A moment hierarchy for spins 1/2 on a ring of 20 with third-neighbour bonds

All 20 sites have spin s = 1/2. H = Σ J Sᵢ·Sⱼ over 40 bonds:
J = 1 on the path 1–2–…–20, 1–4, 1–18, 1–20, 2–5, 2–19, 3–6, 3–20, 4–7, 5–8, 6–9, 7–10, 8–11, 9–12, 10–13, 11–14, 12–15, 13–16, 14–17, 15–18, 16–19, 17–20
It has 1,048,576 states and 40 site symmetries. Enclose its ground-state energy E₀.

Bounds are rounded outwards (lower ones down, upper ones up). Gaps and percentages come from the printed bounds.

Luttinger–Tisza. The matrix J has det(x − J) = x²(x + 4)(x + 1)⁴(x − 1)⁴(x − 4)(x⁴ − 10x² + 5)². Its lowest eigenvalue is −4, so J + μ ⪰ 0 for μ = 4. Then H + ½Σ μSᵢ² is a sum of squares, and E₀ ≥ −½Σ μ s(s+1) = −½(20×4×0.75) ≥ −30.000. With s² instead, unentangled states have ⟨H⟩ ≥ −10.000.

Or split H into solvable pieces and their symmetry images, and add up the minima. S(A) sums the spins on the sites A:
  0.5 S₁·S(2,4,18,20) ≥ −0.5×(1/2)×(2 + 1) = −0.75 [20 images]
Pairs in several pieces get their full J: 2×0.5 = 1 on 1–2, 1–4 (and pairs equivalent by symmetry). So E₀ ≥ −20×0.75 = −15. Luttinger–Tisza's optimum would make 0.5 S₁·S(2,4,18,20) ≈ −1.50, below its minimum.

Singlets on 1–18, 2–19, 3–20, 4–5, 6–9, 7–10, 8–11, 12–15, 13–16, 14–17 give E₀ ≤ −10×0.75 = −7.5.

Matrix-product states of spin 0 keeping 10, 30, 100 and 252 multiplets (4 s) certify E₀ ≤ −13.894, −13.987, −13.990 and −13.990. From below, minimize ⟨H⟩ over moments that obey ⟨O†O⟩ ≥ 0 for O in a growing span of operators, and two commutator conditions that any ground state meets. Quadratics are Sᵢ·Sⱼ, Sᵢ×Sⱼ and the symmetric traceless tensors SᵢᵃSⱼᵇ. Gaps are relative to the best trial energy, −13.990:
  the identity and the 20 spins, which is Luttinger–Tisza with the best μ (10 moments, <0.1 s): E₀ ≥ −30.000, gap 114%
  + quadratics on the 40 bonds (85 moments, 0.2 s): E₀ ≥ −14.434, gap 3.2%
  + quadratics on 100 pairs within distance 2 (312 moments, 0.6 s): E₀ ≥ −14.314, gap 2.3%
  + quadratics on all 190 pairs (440 moments, 1 s): E₀ ≥ −14.194, gap 1.5%
  + ⟨[H, Sᵢ·Sⱼ×Sₖ]⟩ = 0 (440 moments, 1 s): E₀ ≥ −14.187, gap 1.4%
  + ⟨[O†, [H, O]]⟩ ≥ 0 (440 moments, 4 s): E₀ ≥ −14.103, gap 0.81%
  + Sᵢ(Sⱼ·Sₖ) and Sᵢ·Sⱼ×Sₖ on connected sites (2192 moments, 18 s): E₀ ≥ −14.035, gap 0.32%
So −0.7018 ≤ E₀/20 ≤ −0.6995. Entanglement gains at least −10 + 13.99 = 3.99, and the enclosure's width, 0.045, is 1.1% of that.

The quadratics gain 15.806 in reaching −14.194. That bound falls to −14.259 (under 1% of the gain lost) without Sᵢ·Sⱼ, falls to −14.240 (under 1% of the gain lost) without Sᵢ×Sⱼ and falls to −14.199 (under 1% of the gain lost) without the tensors.

Uncertified mean ⟨Sᵢ·Sⱼ⟩ in the last relaxation (trial state in brackets), for 160 of the 190 pairs:
  distance 1: −0.369 (−0.364) on 20 pairs like 1–2, −0.333 (−0.336) on 20 pairs like 1–4
  distance 2: 0.232 (0.232) on 20 pairs like 1–3, 0.204 (0.206) on 20 pairs like 1–5, 0.175 (0.179) on 20 pairs like 1–7
  distance 3: −0.189 (−0.192) on 20 pairs like 1–6, −0.167 (−0.173) on 20 pairs like 1–8
  distance 4: 0.152 (0.157) on 20 pairs like 1–9
The pieces' gap of 7.2% arises as the trial state's unrounded correlations give 0.5 S₁·S(2,4,18,20) ≈ −0.70 against −0.75.

With ⟨H⟩ at most the trial energy, quadratics and commutators certify that in any ground state ⟨Sᵢ·Sⱼ⟩, averaged over the 20 pairs like 1–4, is in [−0.355, −0.312], below the unentangled limit −0.25. Likewise S(S+1) ≤ 0.6, so the total spin is 0. As no loop is frustrated, Lieb–Mattis agrees.